Quantum Max Cut on a graph with 7 vertices and 13 edges

On 7 qubits, hᵢⱼ = (1 − SWAPᵢⱼ)/2 projects on a singlet. Bound the top eigenvalue λ of Σ hᵢⱼ over the 13 edges 1–2, 1–5, 1–6, 2–3, 2–5, 3–4, 3–5, 3–7, 4–5, 4–6, 5–6, 5–7, 6–7.

Bounds are rounded outwards (lower ones down, upper ones up). Percentages come from the printed bounds, and the share of λ that the matching achieves is rounded down.

Any state's score bounds λ from below. A maximum cut, {1,2,4,7} | {3,5,6}, misses 1–2, 3–5, 5–6, and scores 10/2 as a product state. Singlets on the matching 1–6, 3–7, 4–5 leave 1/4 on the other edges, and score 3 + 10/4 = 5.5.

From above, a star of d edges has Σh ≤ (d+1)/2, so the positive parts of 2⟨h⟩ − 1 form a fractional matching. Its dual, yᵢ + yⱼ ≥ 1 with y = 1/2 on every vertex, gives λ ≤ (13 + 3.5)/2 = 8.25.

Squares of Hermitian operators are nonnegative, and expand by h² = h and {hᵢⱼ, hᵢₖ} = (hᵢⱼ + hᵢₖ − hⱼₖ)/2. Images are under the 4 symmetries generated by (4 7) and (1 2)(3 6).
  (5 − 3(h₁₂ + h₁₆) − 2h₁₅)² = 25 − 13.5(h₁₂ + h₁₆) − 10h₁₅ − 3(h₂₅ + h₅₆) − 4.5h₂₆, weight 2, 2 images
  (2 − (h₃₄ + h₄₅ + h₄₆))² = 4 − 2(h₃₄ + h₄₅ + h₄₆) − 0.5(h₃₅ + h₃₆ + h₅₆), weight 13, 2 images
  (6 − 3(h₁₆ + h₄₆ + h₆₇) − 4h₅₆)² = 36 − 12(h₁₆ + h₄₆ + h₆₇) − 14h₅₆ − 4.5(h₁₄ + h₁₇ + h₄₇) − 6(h₁₅ + h₄₅ + h₅₇), weight 5, 2 images
  (3 − 2(h₁₂ + h₁₅ + h₂₅))² = 9 − 6(h₁₂ + h₁₅ + h₂₅), weight 5
The weighted sum is ≥ 0, with constant 2×2×25 + 2×13×4 + 2×5×36 + 5×9 = 609. Dropping non-edges, each coefficient of −h should reach 86:
  1–2: 2×2×13.5 + 5×6 = 84, short by 2
  1–5, 2–5: 2×10 + 2×3 + 2×5×6 = 86
  1–6, 2–3: 2×13.5 + 5×12 = 87
  3–4, 3–7, 4–6, 6–7: 13×2 + 5×12 = 86
  3–5, 5–6: 2×3 + 2×13×0.5 + 5×14 = 89
  4–5, 5–7: 13×2 + 2×5×6 = 86
Since h ≤ 1, λ ≤ (609 + 2)/86 < 7.1047.

Diagonalization certifies 6.53884 ≤ λ ≤ 6.53885. Measured from the lower end, the stars are 26% off and these squares 8.7%. At level k of a hierarchy, a semidefinite program finds the best sum of squares of degree-k polynomials in Paulis or swaps:
  Pauli level 1 (10 moments): λ ≤ 8.5880, 31% off
  swap level 1 (47 moments): λ ≤ 6.6460, 1.6% off
  Pauli level 2 (47 moments): λ ≤ 6.5769, 0.58% off
  swap level 2 (81 moments, 0.4 s): λ ≤ 6.53885, <0.001% off

Uncertified ⟨h⟩ at swap level 1 (in brackets, the top eigenstate), for one edge of each symmetry class: 0.44 (0.14) on 1–2, 0.50 (0.60) on 1–5, 0.67 (0.76) on 1–6, 0.62 (0.60) on 3–4, 0.08 (0.04) on 3–5, 0.62 (0.61) on 4–5. The relaxation puts 7.707 on the 21 pairs within {1…7}, where a total spin ≥ 1/2 allows (7 − 1)(7 + 3)/8 = 7.5. That constraint alone gives 6.5582, closing 82% of the gap.

Total spin 7/2 scores 0. For each lower total spin S, the top eigenvalue, and its bound from swap level 1 with ⟨hS²⟩ = S(S+1)⟨h⟩ imposed:
  S = 5/2, irrep [6,1], dimension 7 − 1 = 6: 3.5; bound 3.501
  S = 3/2, irrep [5,2], dimension 21 − 7 = 14: x/2 ≈ 5.366, where x² − 18x + 78 = 0; bound 5.367
  S = 1/2, irrep [4,3], dimension 35 − 21 = 14: x/2 ≈ 6.539, where x⁴ − 40x³ + 590x² − 3800x + 9005 = 0; bound 6.556
Only S = 1/2 has a bound reaching λ.

By the printed squares alone, the matching achieves 5.5/7.1047 ≥ 77.4% of λ.